⁵⁸Cu in the f7/2–p3/2–p1/2–f5/2 shell model with pairing and quadrupole forces

⁵⁸Cu is modelled as nine protons and nine neutrons outside an inert ⁴⁰Ca core, in the finite basis of the orbits 0f7/2, 1p3/2, 1p1/2 and 0f5/2 at ε = 0, 2.1, 4 and 6.5 MeV. They interact only through isovector pairing of time-reversed states, with G = 0.4 MeV (so that a J = 0 pair in one orbit gains (j + ½)G), and the force −0.12 MeV·(r₁r₂/b²)² P₂(cos θ₁₂) between distinct nucleons, for oscillator orbitals of length b. Bound the ground-state energy E, the lowest of 1.9×10⁹ levels.

Bounds are rounded outwards (lower ones down, upper ones up). Gaps come from the printed numbers, and each set of other percentages is rounded to sum to 100%, counting any unlisted rest.

Some diagonal elements of the interaction V, in MeV:
p3/2–p3/2, J = 0…3: −1.29, −0.10, 0.29, −0.10
p3/2–p1/2, J = 1, 2: −0.49, −0.10 (T = 0) and 0.49, 0.10 (T = 1)
p1/2–p1/2, J = 0, 1: −0.40, 0
Between J = 0 pairs in f7/2, p3/2, p1/2, f5/2, V ≈ [−2.18, −1.74, −0.80, −1.47; −1.74, −1.29, −1.25, −1.10; −0.80, −1.25, −0.40, −1.27; −1.47, −1.10, −1.27, −1.76].

Average over all determinants of protons (f7/2)⁸ (p3/2)¹, neutrons (f7/2)⁸ (p3/2)¹. Pair counts times means of the unrounded V, isospin 0 then 1, are 36·(−0.0643) + 84·0.0255 for f7/2–f7/2, 8·(−0.1080) + 24·0.1080 for f7/2–p3/2 and (5/8)·(−0.0972) + (3/8)·0.0287 for p3/2–p3/2. With Σε = 4.2, this centroid gives E ≤ 5.71.

H is the sum over 153 pairs of V + (ε₁ + ε₂)/17, whose lowest eigenvalues, with their (J, T), are at least −5.078 (0, 1), −1.195 (1, 0), −1.079 (3, 0), −1.016 (2, 1) and −0.939 (2, 0). So E ≥ 153·(−5.078) ≥ −776.94. By Yang's bound one pair state holds at most 18·24/(2·40) = 27/5 pairs, so filling the multiplets gives E ≥ (81/5)·(−5.078) + (81/5)·(−1.195) + (189/5)·(−1.079) + 81·(−1.016) + (9/5)·(−0.939) ≥ −226.40.

Minimizing ⟨H⟩ over two-body density matrices that obey necessary conditions gives a lower bound. Coupled to good angular momentum, the matrix has 195 entries. D, Q and G require ⟨O†O⟩ ≥ 0 for O = aa, a†a† and a†a, and T1 and T2 require ⟨O†O + OO†⟩ ≥ 0 for a†a†a† and a†a†a, in blocks labelled by the rank and isospin of O. Where a row's optimum clearly violates a block not yet imposed, one is named.
conditions | blocks, largest size | E ≥ | gap | violated eigenvalue | time
D | 14, 8 | −776.82 | 31327% | G(1, 0): −9.3 | 60 ms
DQ | 28, 8 | −775.25 | 31264% | G(1, 0): −8.0 | 0.2 s
DG | 30, 13 | −34.99 | 1535% | T2(7/2, 1/2): −0.32 | 0.3 s
DQG | 44, 13 | −34.99 | 1535% | T2(7/2, 1/2): −0.32 | 0.3 s
+T1 | 63, 61 | −22.42 | 1030% | T2(3/2, 1/2): −0.16 | 3 s
+T2 | 84, 183 | −12.42 | 628% | – | 32 s
From above, Hartree–Fock (1 s) gives 3.22. So −12.42 ≤ E ≤ 3.22 MeV, with the lower bound from the +T2 row, whose own certificate isn't printed. Gaps to that upper bound are shares of 2.49 MeV, the trial state's gain below the centroid, and include that state's own error.

In the trial state, the DQG certificate's squares make up its gap of 38.21 MeV (G 72%, D 28%). Of its 16 G blocks, these matter most. Listed, from unrounded values, are the lowest eigenvalue at the DQ optimum, the MeV lost if the block is dropped, its squares' value in the trial state, and the main transitions in its leading square.
block | eigenvalue | loss | value | transitions
(1, 0) | −8.00 | 9.9 | 2.77 | 61% f7/2→f7/2, 24% f5/2→f5/2, 11% p3/2→p3/2
(0, 1) | 2.35 | 8.8 | 0.56 | 35% f7/2→f7/2, 28% p3/2→p3/2, 22% f5/2→f5/2
(3, 0) | −8.00 | 8.5 | 5.33 | 26% f7/2→f7/2, 19% p3/2→f7/2, 14% p3/2→p3/2
(4, 0) | −7.88 | 6.5 | 2.25 | 35% f5/2→p3/2, 31% p1/2→f7/2, 15% p3/2→f7/2
(2, 1) | −2.33 | 5.6 | 1.78 | 30% p3/2→f7/2, 15% f5/2→p1/2, 14% f5/2→f7/2
(2, 0) | −8.00 | 3.4 | 3.96 | 27% f5/2→f7/2, 21% p3/2→f7/2, 12% p1/2→p3/2
(1, 1) | −2.33 | 3.0 | 1.86 | 34% f5/2→f7/2, 17% f7/2→f7/2, 13% p3/2→p3/2
(5, 0) | −7.88 | 1.4 | 1.98 | 36% p3/2→f7/2, 26% f7/2→p3/2, 19% f7/2→f7/2

The orbits' occupations (uncertified), and the number of pairs in the fullest J = 0 isotriplet, with I the total spin:
optimum | f7/2 | p3/2 | p1/2 | f5/2 | pairs | ⟨I²⟩
DQ | 7.76 | 4.00 | 2.00 | 4.24 | 153.00 | −2813.6
DQG | 8.23 | 3.38 | 2.00 | 4.39 | 6.02 | 0.0
+T1 | 10.43 | 3.18 | 1.56 | 2.83 | 5.69 | 0.3
+T2 | 11.70 | 2.85 | 1.60 | 1.84 | 4.20 | 5.7
Hartree–Fock | 12.82 | 3.93 | 0.89 | 0.36 | 2.10 | 28.0

With ⟨H⟩ ≤ 3.22 added, the last rung proves that the lowest state has, on average, 5.94 to 16.00 nucleons in f7/2, 0.01 to 7.64 in p3/2, 0.00 to 4.00 in p1/2 and 0.00 to 6.41 in f5/2.